Entropy of a five-state model with exclusions on the square lattice

Each site of the infinite square lattice is in one of the states a, b, c, d, e. Nearest neighbours may not form the pairs ae, be, cd or dd, in either order. All allowed configurations have weight 1. Bound κ = lim Z^(1/N), where Z sums these weights on a rectangle of N sites with free boundaries. The entropy per site is ln κ.

Bounds are rounded outwards (lower ones down, upper ones up), and the gaps between them come from the printed numbers.

Let λₙ and μₙ be the growth factors of Z per row on an open strip and on a cylinder, with rows of n sites. Building Z column by column instead uses a matrix S that is symmetric, because the weights are mirror symmetric. Rayleigh's principle for S, with half of a strip as trial vector, gives κ^(n−m) ≥ λₙ/λₘ for odd m < n, and tr Sⁿ gives κⁿ ≤ μₙ for even n (Calkin–Wilf).

Each growth factor is the top eigenvalue of a transfer matrix T. Rows equivalent under spatial symmetry or exchanging a with b form one class, as do those joined by a slash, which continue alike. Entry (i, j) sums the weights of all rows of class j that can follow one of class i. Rows that are forbidden, or that nothing can follow, are left out.

Strip of 1, on a, c, d, e: T = [2 1 1 0; 2 1 0 1; 2 0 0 1; 0 1 1 1] has the characteristic factor x⁴ − 4x³ − x² + 9x − 4, so λ₁ ≈ 3.6895.
Strip of 2, on aa/ab, ac, ad, cc, ce, de, ee: T = [4 4 4 1 0 0 0; 4 4 2 1 1 1 0; 4 2 2 0 1 1 0; 4 4 0 1 2 0 1; 0 2 2 1 2 1 1; 0 2 2 0 1 1 1; 0 0 0 1 2 2 1] maps (59, 56, 42, 51, 30, 23, 15) to (679, 648, 485, 586, 345, 264, 172), so 172/15 ≤ λ₂ ≤ 648/56. Numerically, λ₂ ≈ 11.533. Closing it changes nothing, so μ₂ = λ₂.
Cylinder of 3, on aaa/aab, aac/abc, aad/abd, acc, ccc, cce, cee, dee, eee: T = [8 12 12 6 1 0 0 0 0; 8 12 8 6 1 1 0 0 0; 8 8 8 2 0 1 0 0 0; 8 12 4 6 1 2 1 1 0; 8 12 0 6 1 3 3 0 1; 0 4 4 4 1 3 3 1 1; 0 0 0 2 1 3 3 2 1; 0 0 0 2 0 1 2 2 1; 0 0 0 0 1 3 3 3 1] maps (103, 96, 71, 89, 82, 38, 13, 8, 8) to (3444, 3198, 2376, 2973, 2753, 1275, 437, 266, 267), so 266/8 ≤ μ₃ ≤ 437/13. Numerically, μ₃ ≈ 33.399.

Each eigenvalue lies between a Rayleigh quotient and the largest ratio (Tv)ᵢ/vᵢ of a positive vector (Collatz–Wielandt), and what follows uses those enclosures unrounded, or the exact values. The table takes the best m, and gives the least gap so far in ln κ over the entropy, Δ ≈ 1.18 per site. The time at n = 5 includes finding μ₅.
n | m | κ ≥ | κ ≤ | gap/Δ | time
2 | 1 | 3.1258 | 3.3961 | 7.0% | <0.01 s
3 | 1 | 3.1722 | – | 5.8% | <0.01 s
4 | 3 | 3.2353 | 3.2460 | 0.28% | 0.02 s
5 | 3 | 3.2369 | – | 0.24% | 0.1 s
6 | 5 | 3.23903 | 3.23976 | 0.019% | 0.7 s
7 | 5 | 3.23909 | – | 0.018% | 0.6 s
8 | 7 | 3.239177 | 3.239247 | 0.0018% | 20 s

Parity matters here: μ₃^(1/3) = 3.220 is below κ. The trial vector may also weight the states a, b, c, d, e along each side of the strip: (9, 9, 8, 6, 4) lifts λ₂/λ₁ from 3.1258 to 3.2375, and (7, 4, 5, 4, 3) lifts √(λ₅/λ₃) from 3.236905 to 3.239156.

Altogether 1.175319 ≤ ln κ ≤ 1.175341. With activities exp(∓0.02) for state c, μ₈ gives κ ≤ 3.223740 and κ ≤ 3.255204. By convexity, with κ ≥ 3.239177, its share ρ of the sites obeys 0.2388 ≤ ρ ≤ 0.2468.